Cutting a 3×3 torus into fragments: lower bounds in the Hubbard model

The nine sites have one orbital each, and the 18 bonds are 1–2–3, 4–5–6, 7–8–9, 1–3, 1–4, 1–7, 2–5, 2–8, 3–6, 3–9, 4–6, 4–7, 5–8, 6–9 and 7–9. The Hamiltonian is H = −t Σ hᵢⱼ + U Σ nᵢ↑nᵢ↓, where hᵢⱼ = Σσ (c†ᵢσ cⱼσ + h.c.) hops along a bond. Here t = −1 and U = 2, so energies are in units of |t|.

We bound E₀, the lowest energy of this finite lattice model with 11 electrons, using interacting pieces of at most six sites.

Bounds are rounded outwards (lower ones down, upper ones up, after a tiny safety margin that can shift even round values), unless marked “about”. Gaps and percentages come from the printed numbers.

From above, the best determinant found, with Sᶻ = 3/2, gives −6.834 and a Lanczos vector of spin 3/2 over 10,584 determinants gives E₀ ≤ −7.083, with a hopping energy of −12.7. For a lower bound, put xᵢ = nᵢ − 1 and qᵢ = xᵢ²/2. Since Σxᵢ = 2, the on-site terms equal 2Σqᵢ + 2, and any multiple μ(Σxᵢ − 2) can be subtracted. If H is cut into pieces, E₀ is at least the sum of their lowest eigenvalues, each taken over all electron numbers N and spins S (Anderson's bound).

Start with the stars (a site and its neighbours). Each term is shared equally among those of the nine pieces that contain it. Here μ = 1.8, which leaves a constant of 5.6. Like pieces share a row.

piece | how many | N, S | energy ≥
(1/3)(h₁₂ + h₁₃ + h₁₄ + h₁₇ + h₂₃ + h₄₇) + 0.4(q₁ + q₂ + q₃ + q₄ + q₇) − 0.36(x₁ + x₂ + x₃ + x₄ + x₇) | 9 | 6, 0 | −2.251

So E₀ ≥ 5.6 − 9×2.251 = −14.659. The pieces' ground states disagree: ⟨h₁₂⟩ is −1.59 in {1, 2, 3, 6, 9} but −0.96 in {1, 2, 3, 5, 8} (the symmetry-averaged trial state has −0.71), and ⟨q₁⟩ is 0.219 in {1, 2, 3, 5, 8} but 0.246 in {1, 2, 3, 4, 7} (the trial state has 0.201). Moving a little of a term to the piece where it contributes the higher energy raises the sum.

The next table tunes the shares, then adds a free-electron piece that spans the whole graph (its minimum is −Σ|one-electron levels|), and then lets overlapping pieces trade terms Sᵢ·Sⱼ, xᵢxⱼ and longer hops that cancel in the sum. Each entry has its own tuned μ.

pieces | how many | sites in each | equal | tuned | free piece | trades | gap/hopping energy | seconds
bonds | 18 | 2 | −21.66 | −21.66 | −8.93 | −8.93 | 15% | 0.1
stars | 9 | 5 | −14.63 | −11.31 | −8.66 | −8.55 | 12% | 0.8
connected triples | 42 | 3 | −18.69 | −15.60 | −8.85 | −8.80 | 14% | 0.5
triangles and squares | 15 | 3–4 | −13.88 | −11.93 | −8.62 | −8.14 | 8.3% | 0.4
connected sets of four | 81 | 4 | −15.84 | −11.93 | −8.62 | −8.13 | 8.2% | 1.2
fused triangles and squares (joined in pairs where they share a bond) | 6 | 6 | −9.74 | −8.65 | −8.13 | −7.65 | 4.5% | 4.9

For the fused triangles and squares, the three steps remove 41%, 20% and 18% of the equal shares' gap. The triangles and squares end above the stars, although the latter have up to five sites. Without the free piece, the tuned bonds and connected triples do worse than simply dropping U, which gives about −13.00.

Here is a whole certificate on the fused triangles and squares, with the shares from the column “trades” rounded. Here μ = 1.19, which leaves a constant of 4.38. Copies are images under the symmetries of H. A piece's slack is its mean in the symmetry-averaged trial state less its bound.

piece | copies | N, S | energy ≥ | slack
0.18(h₁₂ + h₁₃ + h₂₃ + h₄₅ + h₄₆ + h₅₆) + 0.34(h₁₄ + h₂₅ + h₃₆) − 0.15(h₁₅ + h₁₆ + h₂₄ + h₂₆ + h₃₄ + h₃₅) + 0.5(q₁ + q₂ + q₃ + q₄ + q₅ + q₆) − 0.37(x₁ + x₂ + x₃ + x₄ + x₅ + x₆) + 0.06(x₁x₂ + x₁x₃ + x₂x₃ + x₄x₅ + x₄x₆ + x₅x₆) − 0.12(x₁x₄ + x₂x₅ + x₃x₆) − 0.02(S₁·S₂ + S₁·S₃ + S₂·S₃ + S₄·S₅ + S₄·S₆ + S₅·S₆) + 0.04(S₁·S₄ + S₂·S₅ + S₃·S₆) | 6 | 7, 3/2 | −1.560 | 0.093
0.3(h₁₂ + h₁₃ + h₁₄ + h₁₅ + h₁₆ + h₁₇ + h₁₈ + h₁₉ + h₂₃ + h₂₄ + h₂₅ + h₂₆ + h₂₇ + h₂₈ + h₂₉ + h₃₄ + h₃₅ + h₃₆ + h₃₇ + h₃₈ + h₃₉ + h₄₅ + h₄₆ + h₄₇ + h₄₈ + h₄₉ + h₅₆ + h₅₇ + h₅₈ + h₅₉ + h₆₇ + h₆₈ + h₆₉ + h₇₈ + h₇₉ + h₈₉) + 0.29(x₁ + x₂ + x₃ + x₄ + x₅ + x₆ + x₇ + x₈ + x₉) | 1 | free | −2.771 | 0.107

So E₀ ≥ 4.38 − 6×1.560 − 2.771 = −7.751. The slacks of all copies add up to 0.665, which is this certificate's gap up to rounding, and 84% of that lies in the piece on {1, 2, 3, 4, 5, 6} and its images. The best entry in the table of all the cuts gives −7.65 ≤ E₀ ≤ −7.083.